Choosing moments to bound the energy of a C₁₁H₁₁ anion with one heptagon in the Hubbard model

The neutral parent is C₁₁H₁₁, with the SMILES [CH2]C1=CC(=C)C(=C)C=CC1=C. Its 11 carbons, numbered in that order, have one π orbital each, and the 11 bonds are 1–2–3–4–5, 6–7, 8–9–10–11, 2–10, 4–6 and 6–8. The Hamiltonian is H = −t Σ hᵢⱼ + U Σ nᵢ↑nᵢ↓, where hᵢⱼ = Σσ (c†ᵢσ cⱼσ + h.c.) hops along a bond. Here t = 1 and U = 8, so energies are in units of t.

E₀ is the lowest energy of this finite lattice model with 12 π electrons. Which of 10 families of constraints raise a lower bound on it most cheaply?

Bounds are rounded outwards (lower ones down, upper ones up). Unless stated otherwise, gaps and percentages come from the printed numbers.

The Hückel levels are −2.273, −1.764, −1.438, −0.694, −0.429, 0, 0.396, 1 (twice), 2.061 and 2.140, so 12 free electrons close a shell below a gap of 0.396, at a total of −13.20. With the interaction, the best determinant found, which breaks spin symmetry with |n↑ − n↓| up to 0.97, gives E₀ ≤ 4.275, and a Lanczos vector of spin 0 over 213,444 determinants gives E₀ ≤ 2.915. Their difference, 1.360, serves as the correlation energy.

A ground state makes the matrix ⟨A†B⟩ positive semidefinite for A, B in any list of operators, and has ⟨A†(Σnᵢ − 12)⟩ = 0, so the least ⟨H⟩ under these conditions is a lower bound. The first list has 1, cᵢσ, nᵢ, nᵢ↑nᵢ↓, cᵢ↑cᵢ↓, the spins Sᵢ and their adjoints. Averaging over spin rotations and the symmetry (1↔5, 2↔4, 6↔10, 7↔11, 8↔9) leaves 217 unknown moments, and the bound is −5.196. No state has the optimal moments found. They make atom 6 empty, single and double with probabilities p₀ = 0.000, p₁ = 1.000 and p₂ = 0.000, for which Cauchy–Schwarz limits √(⟨h₄₆⟩² + ⟨h₆₇⟩² + ⟨h₆₈⟩²) to √(8p₁)(√p₀ + √p₂) = 0.00, yet they have √(0.718² + 1.631² + 0.891²) = 1.99.

At atom 2 the equations of motion are
  [c₂↑, H] = −c₁↑ − c₃↑ − c₁₀↑ + 8n₂↓c₂↑,
  [n₂↓c₂↑, H] = 8n₂↓c₂↑ − (n₂↓c₁↑ − S⁻₂c₁↓ + c†₁↓c₂↑c₂↓) − (n₂↓c₃↑ − S⁻₂c₃↓ + c†₃↓c₂↑c₂↓) − (n₂↓c₁₀↑ − S⁻₂c₁₀↓ + c†₁₀↓c₂↑c₂↓).
They suggest some of these 10 candidates, each taken together with adjoints, spin-rotated images and i ↔ j:
- Hubbard operators: nᵢ↓cᵢ↑ on the 11 atoms
- hops: Σσ c†ᵢσ cⱼσ on the 11 bonds
- singlet pairs: cᵢ↑cⱼ↓ − cᵢ↓cⱼ↑ on the 11 bonds
- spin-dressed electrons: Sᶻᵢcⱼ↑ + S⁻ᵢcⱼ↓ on the 11 bonds
- pair-dressed holes: c†ⱼ↓cᵢ↑cᵢ↓ on the 11 bonds
- exchange operators: Sᵢ·Sⱼ on the 11 bonds
- spin twists: Sᵢ×Sⱼ on the 11 bonds
- distant spin dressings: Sᶻᵢcₖ↑ + S⁻ᵢcₖ↓ on the 15 pairs i, k two bonds apart
- distant charge dressings: nᵢcₖ↑ on the 15 pairs i, k two bonds apart
- two-site density matrices: ρ ⪰ 0 on the 11 bonds

Each round tries every candidate left. The table gives the share of the remaining gap that it closes, and in brackets the moments that it adds. Of those that close at least 2% and a third of the round's largest share, the best per added moment is kept. A row ends when its family is kept. We stop after six rounds. Figures for sets whose bounds aren't printed use unrounded values.

candidate | round 1 | round 2 | round 3 | round 4 | round 5 | round 6
Hubbard operators | 78% (85) | 68% (68)
hops | 45% (171) | 32% (160) | 0% (160) | 0% (160) | <0.1% (145) | 0.2% (129)
singlet pairs | 48% (91) | 34% (80) | 0% (80) | 0% (80) | 0% (80) | 4% (57)
spin-dressed electrons | 0% (224) | 41% (207) | 35% (306)
pair-dressed holes | 49% (211) | 22% (200) | 4% (299) | 14% (466) | 17% (679)
exchange operators | 0% (130) | 0% (130) | 0% (130) | 0% (130) | <0.1% (115) | 0% (115)
spin twists | 0% (30) | 30% (30) | 7% (30) | 5% (30) | <0.1% (30) | 0.1% (30)
distant spin dressings | 0% (362) | 20% (362) | 20% (462) | 26% (715)
distant charge dressings | <0.1% (358) | <0.1% (358) | 2% (458) | 1% (735) | 2% (1005) | 5% (1233)
two-site density matrices | 48% (17)

round | added | moments | largest block | seconds for the kept set | E₀ ≥ | gap/correlation energy
1 | two-site density matrices | 234 | 12 | 0.2 | −1.325 | 312%
2 | Hubbard operators | 302 | 12 | 0.2 | 1.559 | 100%
3 | spin-dressed electrons | 608 | 23 | 0.5 | 2.028 | 65%
4 | distant spin dressings | 1323 | 38 | 3.3 | 2.255 | 49%
5 | pair-dressed holes | 2002 | 49 | 9.0 | 2.366 | 40%
6 | singlet pairs | 2059 | 49 | 7.5 | 2.386 | 39%

The spin-dressed electrons work together with the two-site density matrices: they raise the bound by under 0.001 in round 1, but by 1.732 in round 2. Once the two-site density matrices are in, the gain from pair-dressed holes falls from 3.947 to 0.925. Leaving one family out of the final set multiplies its gap by 1.14 (two-site density matrices), 1.59 (Hubbard operators), 1.97 (spin-dressed electrons), 1.42 (distant spin dressings), 1.25 (pair-dressed holes) and 1.04 (singlet pairs).

Here are some uncertified moments of the optima found, beside the symmetry-averaged trial state's. Some spin correlations are left out.

moment | round 1 | round 2 | round 6 | trial state
⟨n₁⟩ | 1.111 | 1.032 | 1.047 | 1.081
⟨n₂⟩ | 1.074 | 1.133 | 1.127 | 1.181
⟨n₃⟩ | 1.113 | 1.116 | 1.119 | 1.210
⟨n₆⟩ | 1.062 | 1.134 | 1.122 | 1.073
⟨n₇⟩ | 1.098 | 1.034 | 1.048 | 1.031
⟨n₁↑n₁↓⟩ | 0.125 | 0.052 | 0.064 | 0.095
⟨n₂↑n₂↓⟩ | 0.121 | 0.178 | 0.166 | 0.218
⟨n₃↑n₃↓⟩ | 0.137 | 0.147 | 0.146 | 0.234
⟨n₆↑n₆↓⟩ | 0.111 | 0.179 | 0.161 | 0.116
⟨n₇↑n₇↓⟩ | 0.113 | 0.053 | 0.065 | 0.052
⟨h₁₂⟩ | 1.006 | 0.830 | 0.733 | 0.740
⟨h₂₃⟩ | 1.093 | 0.864 | 0.762 | 0.796
⟨h₂,₁₀⟩ | 1.221 | 0.805 | 0.675 | 0.568
⟨h₆₇⟩ | 1.008 | 0.832 | 0.757 | 0.808
⟨h₆₈⟩ | 1.149 | 0.860 | 0.717 | 0.496
⟨S₁·S₂⟩ | – | – | −0.367 | −0.318
⟨S₂·S₃⟩ | – | – | −0.243 | −0.189
⟨S₂·S₁₀⟩ | – | – | −0.140 | −0.116
⟨S₆·S₇⟩ | – | – | −0.397 | −0.513

The mean occupations per one-electron orbital, each rounded on its own, are:

level | round 1 | round 2 | round 6 | trial state
−2.273 | 1.932 | 1.778 | 1.737 | 1.706
−1.764 | 1.863 | 1.933 | 1.753 | 1.696
−1.438 | 1.973 | 1.789 | 1.686 | 1.607
−0.694 | 1.894 | 1.472 | 1.528 | 1.471
−0.429 | 1.950 | 1.395 | 1.456 | 1.339
0.000 | 1.516 | 1.165 | 1.134 | 1.433
0.396 | 0.621 | 0.905 | 0.858 | 0.771
1.000 | 0.061 | 0.584 | 0.556 | 0.596
2.061 | 0.073 | 0.204 | 0.368 | 0.403
2.140 | 0.055 | 0.192 | 0.366 | 0.381

With the multipliers checked in interval arithmetic, the families kept give 2.386 ≤ E₀ ≤ 2.915. For other values of U, here is the bracket with the first list and Hubbard operators, and the share of it that one more family closes.

U | 1 | 2 | 4 | 16
E₀ ≤ | −10.093 | −7.432 | −3.188 | 12.285
E₀ ≥ | −10.347 | −8.100 | −4.486 | 10.350
hops | 0% | 0% | 0% | 0%
singlet pairs | 0% | 0% | 0% | 0%
spin-dressed electrons | 57% | 50% | 46% | 50%
pair-dressed holes | 11% | 6% | 4% | 2%
exchange operators | 0% | 0% | 0% | 0%
spin twists | 0% | 0% | 0% | 0%
distant spin dressings | 51% | 39% | 33% | 27%
distant charge dressings | 18% | 11% | 7% | 7%
two-site density matrices | 0.3% | 1% | 6% | 51%